A waveguide of width 2 with three bulges

x | 0 | 1 | 2 | 3 | 5 | 11 | 14 | 16 | 17 | 20 | 22
ceiling | 2 | 2 | −1 | −4 | −2 | −1 | −3 | −2 | −5 | −4 | −6
floor | 0 | −2 | −3 | −5 | −6 | −5 | −6 | −5 | −6 | −7 | −8

Two hard walls run straight between these heights, and level beyond them. Bound the eigenvalues λₙ of −∇² below the continuum.

Bounds are rounded outwards (lower ones down, upper ones up), and all levels with the potential V are rounded down. Gaps and percentages come from the printed numbers, and those over 300% keep two significant digits.

The continuum's edge is π²/4 = 2.467401. A cross-section of width w costs at least V = π²/w², so the lowest level of −f″ + Vf is a lower bound. Trial states f(x) times the local transverse ground state instead see W = V + (π²(a² + ab + b²)/3 + (a − b)²/4)/w², where a and b are the floor's and ceiling's slopes. So every level of −f″ + Wf is an upper bound (Born–Huang).

x | w | a, b | Ww²
0 to 1 | 2 to 4 | −2, 0 | 7π²/3 + 1 = 24.03
1 to 2 | 4 to 2 | −1, −3 | 16π²/3 + 1 = 53.64
2 to 3 | 2 to 1 | −2, −3 | 22π²/3 + 1/4 = 72.63
3 to 5 | 1 to 4 | −1/2, 1 | 5π²/4 + 9/16 = 12.90
5 to 11 | 4 | 1/6, 1/6 | 37π²/36 = 10.14
11 to 14 | 4 to 3 | −1/3, −2/3 | 34π²/27 + 1/36 = 12.46
14 to 16 | 3 | 1/2, 1/2 | 5π²/4 = 12.34
16 to 17 | 3 to 1 | −1, −3 | 16π²/3 + 1 = 53.64
17 to 20 | 1 to 3 | −1/3, 1/3 | 28π²/27 + 1/9 = 10.35
20 to 22 | 3 to 2 | −1/2, −1 | 19π²/12 + 1/16 = 15.69

At the energy edge − κ², the solution that decays on the left starts with f′/f = κ. By Sturm, a level lies lower exactly if f has a node or ends with f′/f < −κ. In unit steps, integrate with each step's least V at κ = 1.4, and with its largest W at κ = 1.3. The integration carries unrounded values.

to x | w there | least V | f′/f | largest W | f′/f
1 | 4 | 0.617 | 0.640 | 6.007 | 2.274
2 | 2 | 0.617 | 0.461 | 13.409 | 3.553
3 | 1 | 2.467 | 1.317 | 72.627 | 8.5
4 | 5/2 | 1.579 | 1.067 | 12.900 | 3.484
5 | 4 | 0.617 | 0.578 | 2.064 | 1.260
6 | 4 | 0.617 | 0.439 | 0.634 | 0.477
7 | 4 | 0.617 | 0.382 | 0.634 | 0.218
8 | 4 | 0.617 | 0.356 | 0.634 | 0.054
9 | 4 | 0.617 | 0.344 | 0.634 | −0.091
10 | 4 | 0.617 | 0.337 | 0.634 | −0.267
11 | 4 | 0.617 | 0.334 | 0.634 | −0.581
12 | 11/3 | 0.617 | 0.333 | 0.926 | −0.984
13 | 10/3 | 0.734 | 0.415 | 1.121 | −5.9
14 | 3 | 0.888 | 0.551 | 1.384 | node
15 | 3 | 1.097 | 0.715 | 1.371 | –
16 | 3 | 1.097 | 0.756 | 1.371 | –
17 | 1 | 1.097 | 0.765 | 53.638 | –
18 | 5/3 | 3.553 | 1.704 | 10.346 | –
19 | 7/3 | 1.813 | 1.189 | 3.725 | –
20 | 3 | 1.097 | 0.842 | 1.900 | –
21 | 5/2 | 1.097 | 0.783 | 2.510 | –
22 | 2 | 1.579 | 1.000 | 3.922 | –

The first ends above −1.4 with no node, so no level is below 0.5074. The second has a node, so λ₁ ≤ 0.7775. These and finer steps give these levels, where with V only the first is a bound:

step | levels with V | with W
1 | 0.6938, 0.9084, 1.196, 1.365, 1.518, 1.586, 1.893, 2.323 | 0.7702, 1.140, 1.578, 2.027
1/4 | 0.7063, 0.9513, 1.272, 1.620, 1.696, 1.764, 2.069 | 0.7549, 1.084, 1.492, 1.914, 2.4001, 2.4483
1/32 | 0.7101, 0.9640, 1.292, 1.652, 1.830, 1.831, 2.116 | 0.7512, 1.070, 1.470, 1.888, 2.298, 2.4109

Cutting off a lead 1.5 widths down with a Robin wall of coefficient κ leaves a tail that costs at least its threshold minus κ². So λₙ is at least the smaller of that and the cut region's n-th level, which finite elements bound by Lehmann–Goerisch. The same functions, with tails that decay at the rate κ, give upper bounds. Binding is the edge minus the upper bound.

n | κ | lower | upper | binding/edge | gap/binding
1 | 1.313 | 0.741966 | 0.741968 | 69.9% | 0.00012%
2 | 1.194 | 1.04066 | 1.04067 | 57.8% | 0.00070%
3 | 1.033 | 1.39956 | 1.39957 | 43.3% | 0.00094%
4 | 0.8389 | 1.76349 | 1.76350 | 28.5% | 0.0014%
5 | 0.5107 | 2.20651 | 2.20652 | 10.6% | 0.0038%
6 | 0.4467 | 2.26776 | 2.26778 | 8.09% | 0.010%

Neumann cuts at x = 0 and 22 leave level 7 at or above 2.659, so exactly six levels lie below the edge. Of the binding energies of the first six, in steps of 1/32, V gives 102%, 105%, 110%, 116%, 244% and 320%, and W gives 99%, 98%, 93%, 82%, 65% and 28%. The stepped V also has one spurious level.